LiH³⁺ along a magnetic field of 2.4e10 T

Nuclei of charges 3 and 1 are fixed on the z axis at −0.045 and 0.045, at distances r₁ and r₂ from the electron. In atomic units the nonrelativistic electron has H = ½(p + A)² − 50000 − 3/r₁ − 1/r₂, with A = 50000(−y, x, 0), so B = 100000, and the lowest Landau level is at 0. In the 3D continuum, enclose E, the lowest level with L_z = −3.

Bounds, including those on constants and percentages, are rounded outwards (lower ones down, upper ones up), as are the least and greatest depths. Gaps and percentages come from the printed numbers.

A share 0.0022 of p²/2 holds the united charge's level n = 4 at −0.5/0.0022, and lowers the Landau level by 200000(1 − √0.9978) ≈ 220, so E ≥ −448.

The Landau level n costs 100000n. Let Vₙ(z) be the attraction's element between levels 0 and n. A unit charge at the origin has V₀ = √50000·[(15 − 18ζ² + 12ζ⁴ − 8ζ⁶)g + 30ζ − 16ζ³ + 8ζ⁵]/48, with ζ = √50000·|z| and g = √π exp(ζ²) erfc ζ. That peaks at (5/16)√(50000π) ≤ 123.9, where (Vₙ/V₀)² = 1/16, 9/640 and 5/1024 for n = 1, 2, 3, and falls as 1/|z| − 0.00004/|z|³. On n ≥ 1, a computed matrix norm gives 1/r ≤ 0.43n√B, so the attraction uses at most 4·0.43/√100000 ≤ 0.0055 of those levels' cost. Completing the square on them puts E between the lowest levels of the 1D wells V₀ (of all the nuclei) and
  W = V₀ + Y/0.9945,  Y = Σ Vₙχₙ over all n ≥ 1.
Freezing z gives χₙ = Vₙ/(100000n), and Schur's test allows the smoothed χₙ = (100000n + ½p_z²)⁻¹Vₙ. The table's Y is summed from unrounded Vₙ.
z | axial attraction | V₀ | V₁ | V₂ | frozen Y | smoothed Y
−0.045 | ∞ | 383 | 92.9 | 44 | 0.10 | 0.085
0 | 88.9 | 87.2 | 0.817 | 0.018 | 6.7e-6 | 6.9e-6
0.045 | ∞ | 157 | 31.0 | 15 | 0.011 | 0.0095
0.04725 | 477 | 151 | 27.1 | 12 | 0.0082 | 0.0074
0.0495 | 254 | 137 | 19.8 | 7.1 | 0.0042 | 0.0042
0.054 | 141 | 111 | 9.19 | 2.1 | 8.7e-4 | 9.8e-4
0.063 | 83.3 | 77.6 | 2.38 | 0.24 | 5.7e-5 | 6.4e-5
0.09 | 44.4 | 44.0 | 0.229 | 0.0045 | 5.2e-7 | 5.4e-7
0.225 | 16.7 | 16.7 | 0.00646 | 6.9e-6 | 4.2e-10 | 4.2e-10

A well of given area binds most as a delta function. With V₀ ≤ min(123.9, 1/distance) per unit charge, V₀'s part above 100 has area at most 8 ln(495.6/100), and the frozen term adds 0.0016, making 12.81 at most. So E ≥ −100 − 12.81²/2 ≥ −183.

The nodes of u″ = −q²u, q² = 2(depth + ε), count the levels below ε. Take ε = −125.9 with the frozen W's greatest depth in each step, and ε = −74 with V₀'s least. Start from u′/u = 12.1 and 12.2, for the depths 52.3 and 0 further left, and carry q and u′/u unrounded.
z | greatest | q | final u′/u | least | q | final u′/u
−0.11 to −0.08 | 91.2 | 8.33i | 10.4 | 52.1 | 6.62i | 9.90
−0.08 to −0.068 | 131 | 3.19 | 9.17 | 90.8 | 5.80 | 8.48
−0.068 to −0.059 | 192 | 11.5 | 7.37 | 130 | 10.6 | 6.94
−0.059 to −0.053 | 268 | 16.9 | 5.42 | 191 | 15.3 | 5.31
−0.053 to −0.048 | 355 | 21.4 | 3.04 | 266 | 19.6 | 3.30
−0.048 to −0.041 | 383 | 22.7 | −0.582 | 337 | 22.9 | −0.407
−0.041 to −0.035 | 339 | 20.6 | −3.16 | 239 | 18.2 | −2.40
−0.035 to −0.029 | 240 | 15.1 | −4.62 | 177 | 14.4 | −3.69
−0.029 to −0.019 | 179 | 10.3 | −5.97 | 124 | 10.0 | −4.88
−0.019 to 0 | 125 | 1.34i | −6.69 | 87.1 | 5.12 | −5.93
0 to 0.03 | 97.4 | 7.55i | −6.24 | 81.2 | 3.79 | −7.74
0.03 to 0.05 | 158 | 8.01 | −8.62 | 97.2 | 6.81 | −10.3
0.05 to 0.07 | 135 | 4.27 | −10.9 | 63.6 | 4.56i | −12.4
Beyond 0.07 the depths 63.8 and 0 add a node if u′/u < −11.1 and −12.2. With 0 and 1 nodes, −125.9 ≤ E ≤ −74.

With fine steps, and χ₁ to χ_N smoothed and used in the trial f(z)(|0⟩ + Σχₙ|n⟩):
N | lower | upper | gap/binding | seconds
0 | −99.847 | −99.833 | 0.014% | 0.6
1 | −99.8459 | −99.8387 | 0.0072% | 0.6
3 | −99.8459 | −99.8392 | 0.0067% | 0.6
10 | −99.8459 | −99.8393 | 0.0066% | 0.6
Relative gaps use the electron's binding energy at the best upper bound, 99.8393, or about 2720 eV. The adiabatic approximation, which keeps V₀ alone, has its level between −99.8395 and −99.8331. So the fine steps account for a gap of at most 0.0065%, and that approximation misses at most 0.013% of the binding. The binding energy is overstated 4.5 times by the shared kinetic energy and 1.83 times by the delta-well inequality.

The adiabatic state has ⟨V₀⟩ ≈ 133, ⟨z⟩ ≈ −0.031 and √⟨z²⟩ ≈ 0.0746 (uncertified), and rms distance from the axis √(8/100000) ≈ 0.00894.

At spacing R the nuclei repel with 3/R:
R | E from | to | total from | to
0.0225 | −117.970 | −117.962 | 15.363 | 15.372
0.045 | −111.482 | −111.474 | −44.816 | −44.807
0.0675 | −105.145 | −105.137 | −60.701 | −60.692
0.09 | −99.846 | −99.839 | −66.513 | −66.505
0.135 | −92.473 | −92.465 | −70.251 | −70.242
0.18 | −88.286 | −88.279 | −71.620 | −71.612
0.36 | −83.372 | −83.365 | −75.039 | −75.031
These points don't bracket a minimum. A lone Li²⁺ with L_z = −3 has its lowest level between −80.438 and −80.431, below every total here.